Free energy of a sixteen-vertex model on the square lattice

Each edge of the infinite square lattice is empty (0) or carries a bond (1). A vertex has Boltzmann weight 1 with no bond or four bonds; 3 with two bonds in line; 2 with three bonds; and is otherwise forbidden. Bound κ = lim Z^(1/N), where Z sums these weights on a rectangle of N vertices, with the outgoing edges free. The free energy per vertex is −kT ln κ.

Bounds are rounded outwards (lower ones down, upper ones up). Gaps and percentages come from the printed numbers.

Let λₙ and μₙ be the growth factors of Z per row on an open strip and on a cylinder, with rows of n vertices. Building Z column by column instead uses a matrix S that is symmetric, because the weights are mirror symmetric. Rayleigh's principle for S, with half of a strip as trial vector, gives κ^(n−m) ≥ λₙ/λₘ for even m < n, and tr Sⁿ gives κⁿ ≤ μₙ for even n (Calkin–Wilf).

Each growth factor is the top eigenvalue of a transfer matrix T, in which a row stands for the n edges that lead to the next. Rows equivalent under spatial symmetry form one class. Entry (i, j) sums the weights of all rows of class j that can follow one of class i. Rows that are forbidden, or that nothing can follow, are left out.

With no vertices a row is one free edge, so λ₀ = 2.
Strip of 1, on 0, 1: T = [4 2; 2 8], so λ₁ = 6 + 2√2 ≈ 8.8284.
Strip of 2, on 00, 01, 11: T = [10 12 4; 6 18 6; 4 12 34] has the characteristic factor x² − 44x + 180, so λ₂ = 22 + 4√19 ≈ 39.436.
Cylinder of 2, joined both ways round, on 00, 01, 11: T = [10 12 4; 6 10 2; 4 4 18] has the characteristic factor x³ − 38x² + 364x − 456, so μ₂ ≈ 23.092.
Strip of 3, on 000, 001, 010, 011, 101, 111: T = [28 36 18 24 12 8; 18 44 12 26 18 12; 18 24 24 20 8 4; 12 26 10 64 12 26; 12 36 8 24 52 18; 8 24 4 52 18 144] maps (7, 8, 5, 11, 10, 31) to (1206, 1376, 862, 1972, 1754, 5484), so 1376/8 ≤ λ₃ ≤ 1972/11. Numerically, λ₃ ≈ 176.57.
Cylinder of 3, on 000, 001, 011, 111: T = [28 54 36 8; 18 36 20 4; 12 20 36 10; 8 12 30 76] maps (23, 14, 15, 37) to (2236, 1366, 1466, 3614), so 2236/23 ≤ μ₃ ≤ 1466/15. Numerically, μ₃ ≈ 97.592.
Strip of 4, on 0000, 0001, 0010, 0011, 0101, 0110, 0111, 1001, 1011, 1111: T = [82 108 108 72 72 36 48 36 48 16; 54 122 72 78 78 24 52 54 72 24; 54 72 90 46 54 30 32 24 28 8; 36 78 46 154 48 12 86 36 102 52; 36 78 54 48 106 20 38 36 62 12; 36 48 60 24 40 106 92 16 16 20; 24 52 32 86 38 46 274 24 64 110; 36 108 48 72 72 16 48 106 108 36; 24 72 28 102 62 8 64 54 258 78; 16 48 16 104 24 20 220 36 156 610] maps (6, 7, 4, 9, 5, 5, 13, 8, 11, 36) to (4884, 5442, 3226, 7032, 3936, 3958, 10248, 6208, 8938, 28476), so 6208/8 ≤ λ₄ ≤ 4884/6. Numerically, λ₄ ≈ 791.80.
Cylinder of 4, on 0000, 0001, 0011, 0101, 0111, 1111: T = [82 216 144 72 96 16; 54 138 84 42 52 8; 36 84 98 24 76 20; 36 84 48 58 44 4; 24 52 76 22 162 42; 16 32 80 8 168 322] maps (7, 4, 4, 3, 5, 13) to (2918, 1756, 1692, 1226, 2102, 5610), so 1226/3 ≤ μ₄ ≤ 1756/4. Numerically, μ₄ ≈ 426.74.

Each eigenvalue lies between a Rayleigh quotient and the largest ratio (Tv)ᵢ/vᵢ of a positive vector (Collatz–Wielandt), and what follows uses those enclosures unrounded, or the exact values. The table skips some odd n, takes the best m, and gives the least gap so far in ln κ over the estimated entropy, Δ ≈ 0.74 per vertex.
n | m | κ ≥ | κ ≤ | gap/Δ | time
1 | 0 | 4.4142 | – | – | <0.01 s
2 | 0 | 4.4404 | 4.8055 | 11% | <0.01 s
3 | 2 | 4.4775 | – | 9.6% | <0.01 s
4 | 2 | 4.4808 | 4.5451 | 1.9% | <0.01 s
5 | 4 | 4.4890 | – | 1.7% | <0.01 s
6 | 4 | 4.4908 | 4.5127 | 0.66% | <0.01 s
8 | 6 | 4.4961 | 4.5053 | 0.28% | <0.01 s
10 | 8 | 4.4990 | 4.5031 | 0.12% | <0.01 s
12 | 10 | 4.5004 | 4.5024 | 0.060% | 0.03 s
14 | 12 | 4.50116 | 4.50206 | 0.027% | 0.1 s
16 | 14 | 4.50153 | 4.50196 | 0.013% | 0.7 s

Altogether 1.504417 ≤ ln κ ≤ 1.504513. Averaging each vertex weight independently, like Pauling, gives κ ≈ 4 × 16/16 = 4.0000, whose logarithm lies 16% of Δ below the lower bound.